Bounds on the spin states of a ligand-bridged chain of ions of spin 1/2, 1 and 1/2

The cluster has six orbitals and eight electrons, with model parameters in eV:
- ions A and C: orbital d₁ at ε = 0; U = 4
- ligands L and M: orbital p at ε = 0; no interaction
- ion B: orbitals d₁ and d₂ at ε = −2.8; U = 4, J = 0.6
Each atom has Σ εᵢnᵢ + U Σ nᵢ↑nᵢ↓, plus Kanamori's (U − 5J/2)nᵢnⱼ − 2J Sᵢ·Sⱼ + J(c†ᵢ↑c†ᵢ↓cⱼ↓cⱼ↑ + h.c.) for each pair of its orbitals. The hopping −t Σσ (c†ᵢσ cⱼσ + h.c.) has t = 1 for A(d₁)–L(p), B(d₁)–L(p), B(d₁)–M(p) and C(d₁)–M(p).

E(S) is this finite model's lowest energy with total spin S, measured from −3.4 eV, the rounded minimum without hopping. Which spin is lowest, and how much of the Hilbert space does a proof need?

Bounds are rounded outwards (lower ones down, upper ones up, after a tiny safety margin that can shift even round values). Unless stated otherwise, differences and percentages come from the printed numbers.

Write n(s) for an atom with n electrons and spin s. The atomic multiplets used below are
- A and C: 0(0) at 0; 1(1/2) at 0; 2(0) at 4
- L and M: 0 for any filling
- B: 1(1/2) at −2.8; 2(1) at −3.4; 2(0) at −2.2; 3(1/2) at 0.6

Sort the states of spin S into classes by the multiplet on each atom, merging classes that differ by a symmetry of the bond pattern. If a state's parts have lengths xₖ, then ⟨H⟩ ≥ Σ fₖxₖ² − 2Σ τₖₗxₖxₗ, where fₖ is class k's atomic energy and τₖₗ, for l < k, is the norm of the hopping between two classes. So this comparison matrix's lowest eigenvalue bounds E(S) from below. H also conserves the parity of the electron count in each of {A(d₁), L(p), B(d₁), M(p), C(d₁)} and B(d₂), so each parity sector can have its own matrix, and E(S) is at least the least of their bounds. Numerically a lowest state lies in (odd, odd) for S = 0, 1 and 2. There the matrix has 20 classes for S = 0, 20 classes for S = 1 and six classes for S = 2, of which the table lists the main ones.

class | A L B M C | f | τ to earlier rows, S = 0 | τ to earlier rows, S = 1 | τ to earlier rows, S = 2 | x² at the bound, S = 0 | true weight
1 | 1(1/2) 2(0) 2(1) 2(0) 1(1/2) | 0 | – | – | – | 0.632 | 0.766
2 | 1(1/2) 2(0) 2(0) 2(0) 1(1/2) | 1.2 | – | – | no such state | 0.079 | <10⁻⁵
3 | 1(1/2) 2(0) 3(1/2) 1(1/2) 1(1/2) | 4 | 1.41 to 1, 1.41 to 2 | 1.41 to 1, 1.41 to 2 | 1.41 to 1 | 0.138 | 0.094
4 | 1(1/2) 2(0) 3(1/2) 2(0) 0(0) | 4 | 1.41 to 3 | 1.41 to 3 | no such state | 0.011 | 0.007
5 | 2(0) 1(1/2) 2(1) 2(0) 1(1/2) | 4 | 1.41 to 1 | 1.41 to 1 | 1.41 to 1 | 0.089 | 0.104
6 | 2(0) 2(0) 2(1) 1(1/2) 1(1/2) | 4 | – | – | – | 0.002 | 0.0009
7 | 2(0) 2(0) 1(1/2) 2(0) 1(1/2) | 4.6 | 1.22 to 5, 1.22 to 6 | 1.22 to 5, 1.22 to 6 | no such state | 0.009 | 0.007
8 | 2(0) 1(1/2) 2(0) 2(0) 1(1/2) | 5.2 | 1.41 to 2, 0.707 to 7 | 1.41 to 2, 0.707 to 7 | no such state | 0.011 | 0.0004
9 | 2(0) 2(0) 2(0) 1(1/2) 1(1/2) | 5.2 | 0.707 to 7 | 0.707 to 7 | no such state | 0.001 | 0.0007
10 | 2(0) 0(0) 3(1/2) 2(0) 1(1/2) | 8 | 1.41 to 3, 1.22 to 5, 0.707 to 8 | 1.41 to 3, 1.22 to 5, 0.707 to 8 | no such state | 0.012 | 0.008
11 | 2(0) 1(1/2) 2(1) 1(1/2) 2(0) | 8 | 1.41 to 5 | 1.41 to 5 | 1.41 to 5 | 0.003 | 0.004
12 | 2(0) 1(1/2) 3(1/2) 1(1/2) 1(1/2) | 8 | 1.00 to 3, 1.00 to 5, 1.00 to 6, 1.00 to 8, 1.00 to 9 | 1.00 to 3, 1.00 to 5, 1.00 to 6, 1.00 to 8, 1.00 to 9 | 1.00 to 3, 1.00 to 5, 1.00 to 6 | 0.010 | 0.006
13 | 2(0) 1(1/2) 3(1/2) 2(0) 0(0) | 8 | 1.00 to 4, 1.41 to 12 | 1.00 to 4, 1.41 to 12 | no such state | 0.0008 | 0.0005
14 | 2(0) 1(1/2) 3(1/2) 0(0) 2(0) | 12 | 1.00 to 10, 1.73 to 11, 1.41 to 12 | 1.00 to 10, 1.41 to 11, 1.41 to 12 | no such state | 0.0008 | 0.0005
the rest | … | … | … | … | … | 0.001 | 0.0006

With their entries unrounded, the whole matrices' lowest eigenvalues are at least −1.192, −1.192 and −0.882. Next, keep all states below a cut in f. Alone they give an upper bound. Keeping their coupling to the rest, whose own block is replaced by floors from its comparison matrix, gives a lower bound. For S = 0 the cuts keep 1, 4, 36, 77 and 104 of 105 states. The last row is a verified diagonalization, and the others took 0.5 s in all.

method | E(0) | E(1) | E(2)
classes by charge alone | ≥ −1.512 | ≥ −1.507 | ≥ −0.897
classes by multiplet | ≥ −1.399 | ≥ −1.392 | ≥ −0.897
classes by multiplet and parity | ≥ −1.192 | ≥ −1.192 | ≥ −0.882
cut at 1 eV | [−1.192, 0.001] | [−1.192, 0.001] | [−0.882, 0.001]
cut at 3 eV | [−1.192, 0.001] | [−1.192, 0.001] | [−0.882, 0.001]
cut at 6 eV | [−1.133, −0.875] | [−1.043, −0.860] | [−0.882, −0.828]
cut at 10 eV | [−1.015, −1.008] | [−0.976, −0.971] | [−0.882, −0.881]
cut at 16 eV | [−1.015, −1.014] | [−0.976, −0.975] | [−0.882, −0.881]
all states | [−1.0148, −1.0147] | [−0.9760, −0.9759] | [−0.8819, −0.8818]

For S = 0 the multiplet bound in the sector shown misses the last row's upper end by 0.1773 eV, or 17% of |E(0)|, which measures the gain from hopping. Making the true state's couplings between classes all negative accounts for 0.1% of the unrounded slack; that part is interference around loops of classes. The ground state is a singlet, and the triplet is 38.7 to 38.9 meV higher. Given its upper bound, the rows down to the cut at 10 eV already exclude the other spins shown.

With every hopping scaled, the bound by multiplet and parity and a numerical eigenvector give these brackets.

factor | E(0) | E(1) | E(2) | width/|E(0)|
0.25 | [−0.06353, −0.06259] | [−0.0636, −0.0623] | [−0.06191, −0.06190] | 1.5%
0.5 | [−0.267, −0.251] | [−0.266, −0.247] | [−0.24101, −0.24100] | 6.4%
1.5 | [−2.760, −2.265] | [−2.764, −2.170] | [−1.77872, −1.77871] | 22%
2 | [−4.705, −3.887] | [−4.715, −3.775] | [−2.82843, −2.82842] | 21%